Width of the third band of the optical superlattice cos 2x − cos 4x − 2.5 cos 6x − 1.5 cos 8x

An atom on the infinite line has H = −d²/dx² + V with V = cos 2x − cos 4x − 2.5 cos 6x − 1.5 cos 8x, of period π, in recoil units. Bound the width of band 3, counting the lowest as 1.

Bounds are rounded outwards (lower ones down, upper ones up). Percentages, and bounds on the width for this V, come from the printed numbers.

V is even, so by Floquet theory gap n lies between the levels aₙ and bₙ that grow out of cos nx and sin nx. Band 3 runs from max(a₂, b₂) to min(a₃, b₃), and bounding all four as below shows that these are b₂ and a₃. Subdividing the period proves V ≥ v = −4.01, against −6 from the amplitudes alone.

b₂ is the lowest level among sin 2x, sin 4x, sin 6x, …, where
V sin 2x = 0.5 sin 2x + 1.75 sin 4x + 0.25 sin 6x − 1.25 sin 8x − 0.75 sin 10x
V sin 4x = 1.75 sin 2x + 0.75 sin 4x + 0.5 sin 6x − 0.5 sin 8x − 1.25 sin 10x − 0.75 sin 12x
V sin 6x = 0.25 sin 2x + 0.5 sin 4x + 0.5 sin 8x − 0.5 sin 10x − 1.25 sin 12x − 0.75 sin 14x
Twice the mean of f(H − E)g, for f and g up to sin 6x, is the matrix

  [4.5 − E, 1.75, 0.25]
  [1.75, 16.75 − E, 0.5]
  [0.25, 0.5, 36 − E]

At E = 4.254 its pivots in Gaussian elimination (exact in sign) are 0.246, 0.0468 and −3.42. As one is negative, min–max gives b₂ < 4.254. On the omitted waves H − E ≥ q² + v − E, where q ≥ 8 is the wave number. So the Schur complement is at least the matrix minus Σ uuᵀ/(q² + v − E), with u each wave's column of couplings. For the lower bound take E = 4.225:

omitted | u | denominator
sin 8x | (−1.25, −0.5, 0.5) | 64 − 4.01 − 4.225 = 55.765
sin 10x | (−0.75, −1.25, −0.5) | 100 − 4.01 − 4.225 = 91.765
sin 12x | (0, −0.75, −1.25) | 144 − 4.01 − 4.225 = 135.765
sin 14x | (0, 0, −0.75) | 196 − 4.01 − 4.225 = 187.765

The entries that change are
(1, 1): 0.275 − 1.5625/55.765 − 0.5625/91.765 ≈ 0.240851
(1, 2): 1.75 − 0.625/55.765 − 0.9375/91.765 ≈ 1.728576
(1, 3): 0.25 + 0.625/55.765 − 0.375/91.765 ≈ 0.257121
(2, 2): 12.525 − 0.25/55.765 − 1.5625/91.765 − 0.5625/135.765 ≈ 12.499347
(2, 3): 0.5 + 0.25/55.765 − 0.625/91.765 − 0.9375/135.765 ≈ 0.490767
(3, 3): 31.775 − 0.25/55.765 − 0.25/91.765 − 1.5625/135.765 − 0.5625/187.765 ≈ 31.753288

The pivots become 0.241, 0.0934 and 11.8. As none is negative, b₂ ≥ 4.225.

a₃ is the second level among cos x, cos 3x, cos 5x, …, where
V cos x = 0.5 cos x − 1.75 cos 5x − 2 cos 7x − 0.75 cos 9x
V cos 3x = −1.25 cos 3x − 0.25 cos 5x − 0.5 cos 7x − 1.25 cos 9x − 0.75 cos 11x
V cos 5x = −1.75 cos x − 0.25 cos 3x + 0.5 cos 7x − 0.5 cos 9x − 1.25 cos 11x − 0.75 cos 13x
Up to cos 5x the matrix is

  [1.5 − E, 0, −1.75]
  [0, 7.75 − E, −0.25]
  [−1.75, −0.25, 25 − E]

At E = 7.747 its pivots are −6.25, 0.00300 and −3.09. As two are negative, a₃ < 7.747. For the lower bound take E = 7.712:

omitted | u | denominator
cos 7x | (−2, −0.5, 0.5) | 49 − 4.01 − 7.712 = 37.278
cos 9x | (−0.75, −1.25, −0.5) | 81 − 4.01 − 7.712 = 69.278
cos 11x | (0, −0.75, −1.25) | 121 − 4.01 − 7.712 = 109.278
cos 13x | (0, 0, −0.75) | 169 − 4.01 − 7.712 = 157.278

The entries that change are
(1, 1): −6.212 − 4/37.278 − 0.5625/69.278 ≈ −6.32742
(1, 2): 0 − 1/37.278 − 0.9375/69.278 ≈ −0.04036
(1, 3): −1.75 + 1/37.278 − 0.375/69.278 ≈ −1.72859
(2, 2): 0.038 − 0.25/37.278 − 1.5625/69.278 − 0.5625/109.278 ≈ 0.00359
(2, 3): −0.25 + 0.25/37.278 − 0.625/69.278 − 0.9375/109.278 ≈ −0.26089
(3, 3): 17.288 − 0.25/37.278 − 0.25/69.278 − 1.5625/109.278 − 0.5625/157.278 ≈ 17.25981

The pivots become −6.33, 0.00385 and 1.51. As only one is negative, a₃ ≥ 7.712.

So 3.458 ≤ a₃ − b₂ ≤ 3.522. With other numbers of waves in each sector:

waves | b₂ | a₃ | uncertainty/width | time
2 | [4.225, 4.255] | [7.711, 7.751] | 2.0% | 2 ms
3 | [4.225, 4.254] | [7.712, 7.747] | 1.8% | 2 ms
4 | [4.2274, 4.2310] | [7.713, 7.741] | 0.91% | 2 ms
5 | [4.227581, 4.227665] | [7.7143, 7.7198] | 0.16% | 2 ms
6 | [4.2275840, 4.2275889] | [7.714553, 7.714566] | 0.00051% | 3 ms

The width therefore lies in [3.4869641, 3.4869820], about 70% of the free value 9 − 4.

A band's Wannier function is centred on x = 0 if its two edges have the same parity, and on π/2 otherwise (Kohn, Zak). Certified with up to 24 waves, and rounded outwards:

band | bottom | top | centre
1 | a₀ ≥ −0.2309 | b₁ ≤ 0.3738 | π/2
2 | a₁ ≥ 1.2821 | a₂ ≤ 3.4640 | 0
3 | b₂ ≥ 4.2275 | a₃ ≤ 7.7146 | π/2
4 | b₃ ≥ 10.1990 | a₄ ≤ 15.2900 | π/2
5 | b₄ ≥ 16.9455 | a₅ ≤ 25.0930 | π/2

Changing one amplitude:

amplitude of cos 8x | width of band 3
1.5 | [3.49, 3.50]
0 | [3.50, 3.51]
−0.75 | [3.49, 3.50]
−1.5 | [3.48, 3.49]
−3 | [3.44, 3.45]
−4.5 | [3.38, 3.39]